Ground state of 5 logarithmic charges on the half-line x > −6 beside 2 fixed charges

5 classical unit charges move on the half-line x > −6, with the pair energy −ln|x − x′|. Each also has the energy U(x) = (1/2)x − 3 ln|x + 6| − 2 ln|x|, from a uniform field, a charge 3 fixed at −6 and a charge 2 fixed at 0. Find the lowest energy E₀, and how many charges lie on each side of 0.

Bounds, including the cost of any other n, are rounded outwards (lower ones down, upper ones up). Gaps come from the printed bounds.

With the order fixed, and the number n of charges left of 0, every term is convex, so the energy lies above its tangent plane and a stationary point is that sector's minimum. Following Stieltjes, let y = Π(x − x_i). The force on x_i from the other mobile charges is y″/(2y′), and must equal U′ = 1/2 − 3/(x + 6) − 2/x. So (x² + 6x)y″ + (−x² + 4x + 24)y′ vanishes at all 5 zeros of y, and is a multiple of y. The leading power fixes the factor as −5x + λ, with λ still free.

Moving −5xy to the left leaves a tridiagonal eigenvalue problem for λ:
1 ↦ 5x
x ↦ 4x² + 4x + 24
x² ↦ 3x³ + 10x² + 60x
x³ ↦ 2x⁴ + 18x³ + 108x²
x⁴ ↦ x⁵ + 28x⁴ + 168x³
x⁵ ↦ 40x⁵ + 240x⁴
The leading minors of λ minus this matrix, by the three-term recursion, are
λ
λ² − 4λ − 120
λ³ − 14λ² − 320λ + 1200
λ⁴ − 32λ³ − 392λ² + 8256λ + 17280
λ⁵ − 60λ⁴ + 168λ³ + 23936λ² − 106368λ − 887040
λ⁶ − 100λ⁵ + 2328λ⁴ + 24896λ³ − 969728λ² + 1386240λ + 31334400

The last has 6 real roots. Each gives a y with a different n, as isolating its zeros in interval arithmetic shows, so every sector is covered. Σx and E use the unrounded zeros.
λ | Σx | zeros | n | E, at least
−17.74 | 57.74 | 2.738, 5.942, 10.126, 15.618, 23.316 | 0 | −56.3972
−4.897 | 44.897 | −3.753, 4.231, 8.526, 14.078, 21.815 | 1 | −58.896954
7.942 | 32.058 | −4.292, −2.618, 6.534, 12.296, 20.138 | 2 | −58.3080
21.879 | 18.121 | −4.619, −3.32, −1.815, 9.86, 18.016 | 3 | −54.6751
37.571 | 2.429 | −4.855, −3.79, −2.564, −1.294, 14.932 | 4 | −47.7572
55.244 | −15.244 | −5.035, −4.14, −3.104, −2.004, −0.961 | 5 | −37.1358
Each sector attains its E, so −58.896954 ≤ E₀ ≤ −58.896953, with n = 1. Any other n costs at least 0.58 more. For n = 1, y ≈ x⁵ − 44.90x⁴ + 618.5x³ − 2206x² − 8482x + 41570.

Cluster bounds, for comparison. Averaging over all subsets of m charges, E is 20/(m(m − 1)) times the mean energy of a subset in the weaker field tU, with t = (m − 1)/4. The same equation gives a subset's minimum. The last column is the gap per pair, relative to the unit coupling.
m | t | best positions | minimum | factor | lower bound | gap
2 | 1/4 | −3.635, 14.67 | −6.433102 | 10 | −64.332 | 54%
3 | 1/2 | −3.71, 7.328, 18.488 | −18.53194 | 10/3 | −61.774 | 29%
4 | 3/4 | −3.739, 5.211, 11.462, 20.515 | −36.05034 | 5/3 | −60.084 | 12%